A sum of squares for the Majorana–Hubbard model on a graph of six sites and seven bonds

The γᵢ are Hermitian, with γᵢγⱼ + γⱼγᵢ = 2δᵢⱼ, and act on 8 states, of both fermion parities. A string is a Hermitian product such as iγ₁γ₂, and squares to 1. Enclose the lowest eigenvalue E₀ of
  (a) H = iγ₁γ₂ + 2iγ₁γ₃ + 2iγ₂γ₄ − 2iγ₃γ₄ − 2iγ₃γ₅ + iγ₄γ₅ − 2iγ₅γ₆ + γ₁γ₂γ₃γ₄
  (b) H = 3iγ₁γ₂ + 3iγ₁γ₃ + 3iγ₂γ₄ + 3iγ₃γ₄ + 3iγ₃γ₅ + 3iγ₄γ₅ + 3iγ₅γ₆ + γ₁γ₂γ₃γ₄

Bounds are rounded outwards (lower ones down, upper ones up). Unless stated otherwise, percentages come from the rounded numbers as printed.

(a) Giving each term its own lowest eigenvalue, E₀ ≥ −13. The aim is to write the energy as a constant plus squares A†A, whose means cannot be negative. Take
  A₁ = 4 + 5iγ₁γ₂ + 3iγ₁γ₃ + 6iγ₂γ₄ − iγ₃γ₄ + iγ₃γ₅ + 8γ₁γ₂γ₃γ₄ + 2iγ₁γ₂γ₄γ₅
    A₁†A₁ = 156 + 56iγ₁γ₂ + 120iγ₁γ₃ + 96iγ₂γ₄ − 88iγ₃γ₄ − 24iγ₃γ₅ + 114γ₁γ₂γ₃γ₄ − 6γ₁γ₂γ₃γ₅
  A₂ = 8 − 4iγ₃γ₅ + (−1 + 2i)γ₄γ₅ − 5iγ₅γ₆ − 2γ₁γ₂γ₃γ₄
    A₂†A₂ = 114 − 64iγ₃γ₅ + 32iγ₄γ₅ − 80iγ₅γ₆ − 32γ₁γ₂γ₃γ₄ − 8iγ₃γ₄ − 10iγ₄γ₆ + 4γ₁γ₂γ₃γ₅ + 20iγ₁γ₂γ₃γ₄γ₅γ₆
  A₃ = 8γ₄ − 6iγ₂ + 5iγ₃ + 3iγ₅ + 4iγ₆
    A₃†A₃ = 150 + 96iγ₂γ₄ − 80iγ₃γ₄ + 48iγ₄γ₅ + 64iγ₄γ₆
Let W = 4A₁†A₁ + 6A₂†A₂ + A₃†A₃, and compare it with the energy term by term:
operator | coefficient in W | in 240H
iγ₁γ₂ | 4·56 = 224 | 240
iγ₁γ₃ | 4·120 = 480 | 480
iγ₂γ₄ | 4·96 + 96 = 480 | 480
iγ₃γ₄ | 4·(−88) + 6·(−8) − 80 = −480 | −480
iγ₃γ₅ | 4·(−24) + 6·(−64) = −480 | −480
iγ₄γ₅ | 6·32 + 48 = 240 | 240
iγ₅γ₆ | 6·(−80) = −480 | −480
γ₁γ₂γ₃γ₄ | 4·114 + 6·(−32) = 264 | 240
γ₁γ₂γ₃γ₅ | 4·(−6) + 6·4 = 0 | 0
iγ₄γ₆ | 6·(−10) + 64 = 4 | 0
iγ₁γ₂γ₃γ₄γ₅γ₆ | 6·20 = 120 | 0
1 | 4·156 + 6·114 + 150 = 1458 | 0
So 240H = W − 1458 + 16iγ₁γ₂ − 24γ₁γ₂γ₃γ₄ − 4iγ₄γ₆ − 120iγ₁γ₂γ₃γ₄γ₅γ₆. As ⟨W⟩ ≥ 0 and no string's mean exceeds 1 in size, E₀ ≥ (−1458 − 16 − 24 − 4 − 120)/240 = −811/120 ≥ −6.7584.

For an upper bound, start from the state with iγ₁γ₃ = iγ₂γ₄ = −1, iγ₅γ₆ = 1. With c = cos θ and s = sin θ, U = exp(iθG/2) has U†PU = cP + i·sPG if P anticommutes with G. Apply U in turn for
  G = iγ₁γ₄, c₁ = 4/5, s₁ = 3/5
  G = iγ₃γ₆, c₂ = 15/17, s₂ = 8/17
  G = iγ₄γ₆, c₃ = 24/25, s₃ = −7/25
Only products of the fixed strings have nonzero means in the starting state, so ⟨iγ₁γ₂⟩ = −s₁ = −3/5, ⟨iγ₁γ₃⟩ = −c₁c₂ = −12/17, ⟨iγ₂γ₄⟩ = −c₁c₃ = −96/125, ⟨iγ₃γ₄⟩ = s₁c₂c₃ = 216/425, ⟨iγ₃γ₅⟩ = s₂ = 8/17, ⟨iγ₄γ₅⟩ = c₂s₃ = −21/85, ⟨iγ₅γ₆⟩ = ⟨γ₁γ₂γ₃γ₄⟩ = c₂c₃ = 72/85. This gives ⟨H⟩ = −3/5 + 2·(−12/17) + 2·(−96/125) − 2·(216/425) − 2·(8/17) − 21/85 − 2·(72/85) + 72/85 ≤ −6.5995.

Hence −6.7584 ≤ E₀ ≤ −6.5995, a gap of 2.4% of the trial energy's depth below the spectrum's mean (at 0). Numerically (uncertified) E₀ ≈ −6.6159, so the lower bound has 90% of the slack. Of the unrounded lower bound's slack in the ground state, in shares rounded to add up, the squares in turn hold 28%, 7%, 21%, and the leftover terms 44%.

(b) Term by term, E₀ ≥ −22. Take
  A₁ = 5 + 6iγ₁γ₂ − iγ₃γ₄ + 3γ₂γ₃ − 3γ₁γ₄
    A₁†A₁ = 80 + 60iγ₁γ₂ − 10iγ₃γ₄ + 30γ₁γ₂γ₃γ₄ + 42iγ₁γ₃ + 42iγ₂γ₄
  A₂ = γ₁ − γ₂ + 3γ₃ + 3γ₄ − 5γ₆ + 6iγ₅
    A₂†A₂ = 81 + 12iγ₁γ₅ − 12iγ₂γ₅ + 36iγ₃γ₅ + 36iγ₄γ₅ + 60iγ₅γ₆
  A₃ = 4γ₂ + 8γ₃ + (−3 + 3i)γ₅ − 4iγ₁ + 8iγ₄
    A₃†A₃ = 178 + 24iγ₂γ₅ + 32iγ₁γ₂ + 64iγ₂γ₄ + 48iγ₃γ₅ + 64iγ₁γ₃ + 128iγ₃γ₄ − 24iγ₁γ₅ + 48iγ₄γ₅
Let W = 4A₁†A₁ + 6A₂†A₂ + 3A₃†A₃:
operator | in W | in 120H
iγ₁γ₂ | 4·60 + 3·32 = 336 | 360
iγ₁γ₃ | 4·42 + 3·64 = 360 | 360
iγ₂γ₄ | 4·42 + 3·64 = 360 | 360
iγ₃γ₄ | 4·(−10) + 3·128 = 344 | 360
iγ₃γ₅ | 6·36 + 3·48 = 360 | 360
iγ₄γ₅ | 6·36 + 3·48 = 360 | 360
iγ₅γ₆ | 6·60 = 360 | 360
γ₁γ₂γ₃γ₄ | 4·30 = 120 | 120
iγ₁γ₅ | 6·12 + 3·(−24) = 0 | 0
iγ₂γ₅ | 6·(−12) + 3·24 = 0 | 0
1 | 4·80 + 6·81 + 3·178 = 1340 | 0
So 120H = W − 1340 + 24iγ₁γ₂ + 16iγ₃γ₄. Thus E₀ ≥ (−1340 − 24 − 16)/120 = −23/2 = −11.5.

For an upper bound, start from the state with iγ₁γ₂ = iγ₃γ₄ = iγ₅γ₆ = −1. Apply U in turn for
  G = iγ₃γ₅, c₁ = 12/13, s₁ = −5/13
  G = iγ₄γ₅, c₂ = 12/13, s₂ = 5/13
Then ⟨iγ₁γ₂⟩ = −1, ⟨iγ₁γ₃⟩ = ⟨iγ₂γ₄⟩ = 0, ⟨iγ₃γ₄⟩ = ⟨iγ₅γ₆⟩ = ⟨γ₁γ₂γ₃γ₄⟩ = −c₁c₂ = −144/169, ⟨iγ₃γ₅⟩ = −c₁s₂ = −60/169, ⟨iγ₄γ₅⟩ = s₁ = −5/13. This gives ⟨H⟩ = 3·(−1) + 3·(−144/169) + 3·(−60/169) + 3·(−5/13) + 3·(−144/169) − 144/169 = −1890/169 ≤ −11.1834.

Hence −11.5 ≤ E₀ ≤ −11.1834, a gap of 2.8% of the trial energy's depth below the spectrum's mean (at 0). Numerically E₀ ≈ −11.4018, so the upper bound has 69% of the slack. The squares hold 9%, 30%, 26%, and the leftover terms 35%.